The order of the low levels of Li₄¹⁰⁺ (line, R = 0.8 bohr)

Two electrons move in the continuum around fixed nuclei: Li(1), Li(2), Li(3) and Li(4) lie on a line in that order, with spacing R, where R = 0.8. In atomic units Ĥ = h₁ + h₂ + 1/r₁₂, with h = −∇²/2 − 3/r_Li(1) − 3/r_Li(2) − 3/r_Li(3) − 3/r_Li(4). Energies omit the nuclear repulsion, 3·9/0.8 + 2·9/1.6 + 9/2.4 = 48.75. The point group is D∞h, of whose rotations about the z axis only multiples of 45° are used to sort the states. Levels are numbered 1¹Σg⁺, 2¹Σg⁺, … in each sector. How much of their order can be proved?

Bounds are rounded outwards (lower ones down, upper ones up). Gaps come from the printed numbers.

The states of h below −3.5 are counted by the eigenvalues above 1 of its Birman–Schwinger kernel. Expanding that in 2024 Sturmians, with a bound on the rest, shows that eigenvalue number 27 is at most 0.972, so there are only 26: 6×σg + 4×σu + 3×πu + 2×πg + δg + δu + φu. Gaussian orbitals |i⟩ approximate those, and 2×σg + πg more allow for correlation. Bounds on their residuals prove h ≥ Σ eᵢ|i⟩⟨i| − 3.5(1 − P), where P projects on all 30. These are the main ones used below, with their radius about the centre of charge, their mean inverse distance from each kind of centre (which shows where they sit) and their e:

orbital | √⟨r²⟩ | ⟨1/r_Li(1)⟩ | ⟨1/r_Li(2)⟩ | e
1σg | 0.637 | 0.98 | 2.26 | −14.599
1σu | 0.915 | 1.35 | 1.79 | −12.787
2σg | 1.19 | 1.76 | 1.15 | −10.627
2σu | 1.16 | 1.54 | 1.59 | −9.090
1πu | 0.98 | 0.78 | 1.20 | −8.167
3σg | 1.3 | 0.69 | 1.01 | −6.612
1πg | 1.3 | 0.85 | 0.95 | −6.599

Without repulsion a configuration has its bare energy, the sum of its e. A state with an electron outside P is only known to lie above −14.599 − 3.5 = −18.099, a ceiling on every bound from these orbitals. Bazley's projection restores part of the repulsion: by Cauchy–Schwarz, 1/r₁₂ is at least the operator that is (Q r₁₂ Q)⁻¹ on a set Q of configurations and 0 elsewhere, so that replacement lowers every level. Here Q holds all 900 products, and the true Ĥ in the same space gives upper bounds (46 s). Each gap is relative to the level's distance below the one-electron ion at −14.598.

level | leading configuration (uncertified) | its bare energy | lower | upper | gap
1¹Σg⁺ | (1σg)² 97% | −14.599 − 14.599 = −29.198 | −27.758 | −27.649 | 0.84%
1³Σu⁺ | 1σg 1σu 99% | −14.599 − 12.787 = −27.386 | −26.502 | −26.484 | 0.15%
1¹Σu⁺ | 1σg 1σu 96% | −14.599 − 12.787 = −27.386 | −25.864 | −25.713 | 1.4%
2¹Σg⁺ | (1σu)² 70% | −12.787 − 12.787 = −25.574 | −24.515 | −24.413 | 1.0%
1³Σg⁺ | 1σg 2σg 99% | −14.599 − 10.627 = −25.226 | −24.369 | −24.343 | 0.27%
3¹Σg⁺ | 1σg 2σg 72% | −14.599 − 10.627 = −25.226 | −24.009 | −23.869 | 1.5%
2³Σu⁺ | 1σg 2σu 66% | −14.599 − 9.090 = −23.689 | −22.820 | −22.772 | 0.59%
2¹Σu⁺ | 1σg 2σu 58% | −14.599 − 9.090 = −23.689 | −22.715 | −22.588 | 1.6%
3³Σu⁺ | 1σu 2σg 66% | −12.787 − 10.627 = −23.414 | −22.569 | −22.517 | 0.66%
3¹Σu⁺ | 1σu 2σg 60% | −12.787 − 10.627 = −23.414 | −21.974 | −21.662 | 4.4%
1³Πu | 1σg 1πu 99% | −14.599 − 8.167 = −22.766 | −21.822 | −21.772 | 0.70%
1¹Πu | 1σg 1πu 98% | −14.599 − 8.167 = −22.766 | −21.689 | −21.569 | 1.7%
2³Σg⁺ | 1σu 2σu 99% | −12.787 − 9.090 = −21.877 | −21.022 | −20.966 | 0.88%
4¹Σg⁺ | 1σu 2σu 60% | −12.787 − 9.090 = −21.877 | −20.873 | −20.769 | 1.7%
1¹Πg | 1σg 1πg 76% | −14.599 − 6.599 = −21.198 | −20.442 | −20.417 | 0.43%
3³Σg⁺ | 1σg 3σg 99% | −14.599 − 6.612 = −21.211 | −20.421 | −20.391 | 0.52%
1³Πg | 1σg 1πg 88% | −14.599 − 6.599 = −21.198 | −20.418 | −20.387 | 0.54%
5¹Σg⁺ | 1σg 3σg 91% | −14.599 − 6.612 = −21.211 | −20.349 | −20.268 | 1.4%

The same calculation puts every other level at −20.047 or above, so exactly 8·1 + 2·2 + 6·3 + 2·6 = 42 states lie lower, counting each level's spin and spatial degeneracy. The proved order is 1¹Σg⁺ < 1³Σu⁺ < 1¹Σu⁺ < 2¹Σg⁺ < 1³Σg⁺ < 3¹Σg⁺ < 2³Σu⁺ < 2¹Σu⁺ < 3³Σu⁺ < {3¹Σu⁺, 1³Πu, 1¹Πu} < 2³Σg⁺ < 4¹Σg⁺ < {1¹Πg, 3³Σg⁺, 1³Πg} < 5¹Σg⁺, with chains of overlapping enclosures in braces. Within braces, 1³Πu lies below 1¹Πu.

Separate Temple–Lehmann bounds with correlated Gaussians narrow 1¹Σg⁺ to [−27.6592527, −27.6591802], 1³Σu⁺ to [−26.4855731, −26.4855205] and 1¹Σu⁺ to [−25.728147, −25.728038].

Where one configuration makes up at least half of both a triplet and a singlet of the same symmetry, the best of these enclosures test Hund's rule. The means are those of the pure configuration in each spin:

configuration | levels | ⟨r₁₂⟩ | ⟨1/r₁₂⟩ | singlet − triplet | lower level
1σg 1σu | 1³Σu⁺, 1¹Σu⁺ | 1.25, 0.756 | 0.925, 1.82 | [0.7573735, 0.7575351] | triplet
1σg 2σg | 1³Σg⁺, 3¹Σg⁺ | 1.27, 1.19 | 0.906, 1.25 | [0.334, 0.500] | triplet
1σg 2σu | 2³Σu⁺, 2¹Σu⁺ | 1.21, 1.16 | 1.00, 1.41 | [0.057, 0.232] | triplet
1σu 2σg | 3³Σu⁺, 3¹Σu⁺ | 1.60, 1.03 | 0.823, 1.47 | [0.543, 0.907] | triplet
1σg 1πu | 1³Πu, 1¹Πu | 1.15, 1.02 | 1.02, 1.26 | [0.083, 0.253] | triplet
1σu 2σu | 2³Σg⁺, 4¹Σg⁺ | 1.36, 1.21 | 0.903, 1.48 | [0.093, 0.253] | triplet
1σg 3σg | 3³Σg⁺, 5¹Σg⁺ | 1.37, 1.35 | 0.841, 0.956 | [0.042, 0.153] | triplet
1σg 1πg | 1³Πg, 1¹Πg | 1.35, 1.33 | 0.873, 0.955 | [−0.055, 0.001] | undecided